Magnetization curves of an Ising model on the rhombohedral lattice of chains, with J₁, J₂ and J₃

The infinite rhombohedral lattice of chains consists of the integer points (x, y, z) with x − y ≡ z mod 3, with metric R² = 10x² + 10xy + 10y² + z². Each site has a spin σ = ±1, and H = Σ J σᵢσⱼ, counting each pair once, with couplings labelled by symmetry class.

class | R² | example | pairs per site
1 | 9 | (0,0,0) to (0,0,3) | 1
2 | 11 | (0,0,0) to (1,0,1) | 3
3 | 14 | (0,0,0) to (0,1,2) | 3

Bound the least energy per site E₀ at each magnetization M from 0 to 1, for (J₁, J₂, J₃) = (−5, 3, 1), (5, −3, 3) and (10, 3, 7).

With spatial averages M = ⟨σ⟩ and C = ⟨σᵢσⱼ⟩, the energy per site is E = J₁C₁ + 3J₂C₂ + 3J₃C₃. An inequality that holds in every state of a small cluster can be averaged over all the cluster's symmetry images. That makes it a linear constraint on these moments in any configuration, periodic or not. Below, a, b, c, … are the values on a cluster's sites, in order, and brackets give the classes of their pairs. Coexisting domains of two structures attain the chord between their points (M, E). Kanamori's method proves a chord to be E₀ by writing E minus the chord as a sum of nonnegative terms.

For (−5, 3, 1), E = −5C₁ + 9C₂ + 3C₃. A search of periodic cells suggests these structures, with moments (M, C₁, C₂, C₃):
I: σ = +1 only where z ≡ 0 mod 3 (3-site cell); (−1/3, 1, −1/3, −1/3); E = −9
II: σ = −1 only where z ≡ 0 mod 3 (3-site cell); (1/3, 1, −1/3, −1/3); E = −9
III: σ = +1 everywhere; (1, 1, 1, 1); E = 7

On the triangle a (0,0,0), b (1,0,1), c (0,0,3) [ac in class 1; ab in 2; bc in 3], ⟨(a+b−c)²⟩ = 3 − 2C₁ + 2C₂ − 2C₃ ≥ 1, as the sum is odd, so L₁ = 1 − C₁ + C₂ − C₃ ≥ 0.
On the triangle a (0,0,0), b (1,0,1), c (0,1,2) [ab, bc in 2; ac in 3], (a+b+c)² ≥ 1 gives L₂ = 1 + 2C₂ + C₃ ≥ 0.
Chord I–II is exact, as E + 9 = L₁ + 4L₂ + 4(1 − C₁) ≥ 0.
On (0,0,0), (0,1,2) [in class 3], L₃ = ⟨(1−a)(1−b)⟩ = 1 − 2M + C₃ ≥ 0.
On (0,0,0), (1,0,1) [in class 2], L₄ = ⟨(1−a)(1−b)⟩ = 1 − 2M + C₂ ≥ 0.
Chord II–III is exact, as E − (24M − 17) = 5L₁ + 8L₃ + 4L₄ ≥ 0.

So in a field, with energy E − hM, M = 1/3 for 0 < h < 24 and M = 1 for h > 24. A linear program at fixed M also bounds E₀, starting from the range that the one-site moment leaves each term alone (Fréchet's inequalities). At the M of II these already give E₀ ≥ −9, which it attains. The L add nothing there.

For (5, −3, 3), E = 5C₁ − 9C₂ + 9C₃. The candidates are:
IV: σ = −1 only where x + z ≡ 0 mod 2 (2-site cell); (0, −1, 1/3, −1/3); E = −11
V: σ = −1 only where z ≡ 0, 1 mod 5 (5-site cell); (1/5, −3/5, 1/5, −3/5); E = −51/5
III: M = 1, E = 5

On (0,0,0), (0,0,3) [in class 1], L₅ = ⟨(1−a)(1−b)⟩ = 1 − 2M + C₁ ≥ 0.
On the sites of L₂, (a−b+c)² ≥ 1 gives L₆ = 1 − 2C₂ + C₃ ≥ 0.
On the sites of L₁, (a+b+c)² ≥ 1 gives L₇ = 1 + C₁ + C₂ + C₃ ≥ 0.
Chord IV–V is exact, as E − (4M − 11) = 2L₅ + 6L₆ + 3L₇ ≥ 0.
Chord V–III is exact, as E − (19M − 14) = (9/2)L₃ + 5L₅ + (9/2)L₆ ≥ 0.
So M = 0 for 0 < h < 4, M = 1/5 for 4 < h < 19 and M = 1 for h > 19. At M = 0 the linear program's bound, with Fréchet's inequalities always kept, drops from −11 to −23 without L₆ and −14 without L₇. No other single L matters there.

For (10, 3, 7), E = 10C₁ + 9C₂ + 21C₃. The candidates are:
VI: σ = −1 only where z ≡ 0, 1 mod 4 (4-site cell); (0, 0, 0, −1); E = −21
V: M = 1/5, E = −84/5
VII: σ = −1 only where z ≡ 0 mod 4 (4-site cell); (1/2, 0, 0, 0); E = 0
III: M = 1, E = 40

Chord VI–V is exact, as E − (21M − 21) = (21/2)L₃ + (1/2)L₆ + 10L₇ ≥ 0.
On the tetrahedron a (0,0,0), b (1,0,1), c (0,1,2), d (0,0,3) [ad in 1; ab, bc, cd in 2; ac, bd in 3], ⟨(a+b+c+d−1)²⟩ = 5 − 8M + 2C₁ + 6C₂ + 4C₃ ≥ 1, so L₈ = 2 − 4M + C₁ + 3C₂ + 2C₃ ≥ 0.
Chord V–VII is exact, as E − (56M − 28) = 15L₃ + 7L₅ + 3L₈ ≥ 0.
Chord VII–III is exact, as E − (80M − 40) = 21L₃ + 9L₄ + 10L₅ ≥ 0.
So M = 0 for 0 < h < 21, M = 1/5 for 21 < h < 56, M = 1/2 for 56 < h < 80 and M = 1 for h > 80. At M = 0 the linear program's bound drops from −21 to −22 without L₆ and −166/7 without L₇. No other single L matters there.

The searches whose results were kept took under 0.01 s, with candidate clusters and inequalities already listed.